Sturmian bounds for H₆⁵⁺ as a piece of the face-centred cubic lattice

Nuclei 1–6, each of charge 1, are fixed at (0,0,1), (1,1,1), (2,1,0), (2,1,2), (3,1,1) and (4,2,1), in units of 1.2/√2. An electron in ℝ³, at distances r₁, …, r₆ from them, has H = −½Δ − 1/r₁ − … − 1/r₆ in atomic units. We enclose its ground energy E.

Bounds are rounded outwards (lower ones down, upper ones up), and the ratios Mv/v up for E's lower bound and down for its upper one. Gaps and percentages of −E come from the printed bounds.

The point group C₂h makes the sites within {1,6}, {2,5} and {3,4} equivalent. The table gives the distances Rᵢⱼ, the potential of the other charges Zⱼ, and ⟨H⟩ (rounded up) in each nucleus's own 1s orbital. Distances, overlaps and matrices are shown rounded, but used unrounded.
site | to 1 | to 2 | to 3 | to 4 | to 5 | to 6 | Σ Zⱼ/Rᵢⱼ | 1s energy
1 | 0 | 1.2 | 2.08 | 2.08 | 2.68 | 3.79 | 2.43 | −2.71
2 | 1.2 | 0 | 1.2 | 1.2 | 1.70 | 2.68 | 3.46 | −3.40
3 | 2.08 | 1.2 | 0 | 1.70 | 1.2 | 2.08 | 3.22 | −3.28
Site 2 gives E ≤ −3.40, and merging all 6 units of charge gives E ≥ −18.

In the inner product of −½Δ + k²/2, k/rᵢ = Σₙ Pᵢₙ/n, where Pᵢₙ projects on the n² Sturmians of shell n about site i (hydrogen orbitals, all with exponent k). So H ≥ −k²/2 exactly when K = Σ ZᵢPᵢₙ/n is at most k (Birman–Schwinger). Past shell N, replacing 1/n by 1/(N+1) raises K and gives a lower bound on E, while replacing it by 0 gives an upper bound. As Σₙ Pᵢₙ = 1, either leaves a finite matrix.

For N = 1, K ≤ 3 + ½Σ ZᵢPᵢ₁, and that sum's nonzero eigenvalues are those of Mᵢⱼ = S(Rᵢⱼ)Zⱼ, with the overlap S(R) = (1+kR)e^(−kR). For a positive v, the top one lies between the least and greatest (Mv)ᵢ/vᵢ (Collatz–Wielandt). At k = 3.65, S(1.2) = 0.067, S(1.70) = 0.015, S(2.08) = 0.0044, S(2.68) = 0.00060 and the rest are under 0.0005. Here are M, with its columns summed over equivalent sites, and a v:
M | 1,6 | 2,5 | 3,4 | v | Mv/v
1 | 1.000 | 0.068 | 0.009 | 1 | 1.077
2 | 0.068 | 1.015 | 0.135 | 1 | 1.218
3 | 0.009 | 0.135 | 1.015 | 1 | 1.159
So K ≤ 3 + 1.218/2 ≤ 3.65, and E ≥ −6.66125.
For the upper bound, K ≥ Σ ZᵢPᵢ₁. At k = 1.92, S(1.2) = 0.330, S(1.70) = 0.164, S(2.08) = 0.092, S(2.68) = 0.036 and S(3.79) = 0.0057. Here are M, with its columns summed over equivalent sites, and a v:
M | 1,6 | 2,5 | 3,4 | v | Mv/v
1 | 1.006 | 0.366 | 0.185 | 3 | 1.922
2 | 0.366 | 1.164 | 0.660 | 5 | 2.042
3 | 0.185 | 0.660 | 1.164 | 5 | 1.934
So K reaches 1.922 ≥ 1.92, and E ≤ −1.8432.

More shells, with k tuned, give these bounds in interval arithmetic. Only functions invariant under C₂h are needed, as the ground state is positive.
N | functions | tail 6/(N+1) | lower | upper | gap/(−E) | time
1 | 3 | 3 | −6.45 | −1.90 | 111% | 30 ms
2 | 11 | 2 | −4.57 | −2.95 | 39% | 20 ms
3 | 28 | 3/2 | −4.23 | −3.63 | 15% | 20 ms
4 | 56 | 6/5 | −4.16 | −3.94 | 5.3% | 30 ms
6 | 159 | 6/7 | −4.128 | −4.093 | 0.85% | 60 ms
8 | 344 | 2/3 | −4.122 | −4.108 | 0.34% | 0.2 s
12 | 1056 | 6/13 | −4.1186 | −4.1143 | 0.10% | 1.8 s
15 | 1984 | 3/8 | −4.1179 | −4.1156 | 0.056% | 5.6 s
From N = 8 to 15 the gap falls like N^−2.9. The upper bound passes site 2's −3.40 by N = 3. An uncertified Ritz calculation in 294 Gaussians gives −4.1170.

A cut only misprices the weight beyond it. Here, uncertified, are the N = 15 trial state's weights ⟨Pᵢₙ⟩ in percent, the Gaussians' ⟨1/rᵢ⟩ = −∂E/∂Zᵢ, and the same derivative of the N = 2 lower bound.
site | n=1 | 2 | 3 | 4 | 5 | 6 | n>6 | ⟨1/rᵢ⟩ | at N=2
1 | 2.8 | 11.9 | 28.1 | 31.4 | 16.4 | 4.9 | 4.5 | 0.555 | 0.839
2 | 29.0 | 36.9 | 24.2 | 6.9 | 1.3 | 0.6 | 1.1 | 1.05 | 1.30
3 | 24.3 | 39.7 | 27.9 | 5.7 | 1.0 | 0.4 | 1.0 | 1.00 | 1.22
So ⟨−½Δ⟩ ≈ −4.117 + 2×0.555 + 2×1.05 + 2×1.00 ≈ 1.1. Cutting only some sites from 8 shells to 2 drops the lower bound from −4.122 to −4.392 for {1,6} (6.6% of −E), −4.170 for {2,5} (1.2%) and −4.163 for {3,4} (1.0%).

Taking one nucleus away, with the others fixed, releases its repulsion less the rise in E:
removed | N | new E | repulsion lost | net energy released
1 | 10 | [−3.6102, −3.6051] | [2.4317, 2.4318] | [1.9189, 1.9264]
2 | 10 | [−3.2657, −3.2588] | [3.4619, 3.4620] | [2.6028, 2.6121]
3 | 10 | [−3.2582, −3.2514] | [3.2181, 3.2182] | [2.3516, 2.3608]
Losing nucleus 2 provably releases most among these.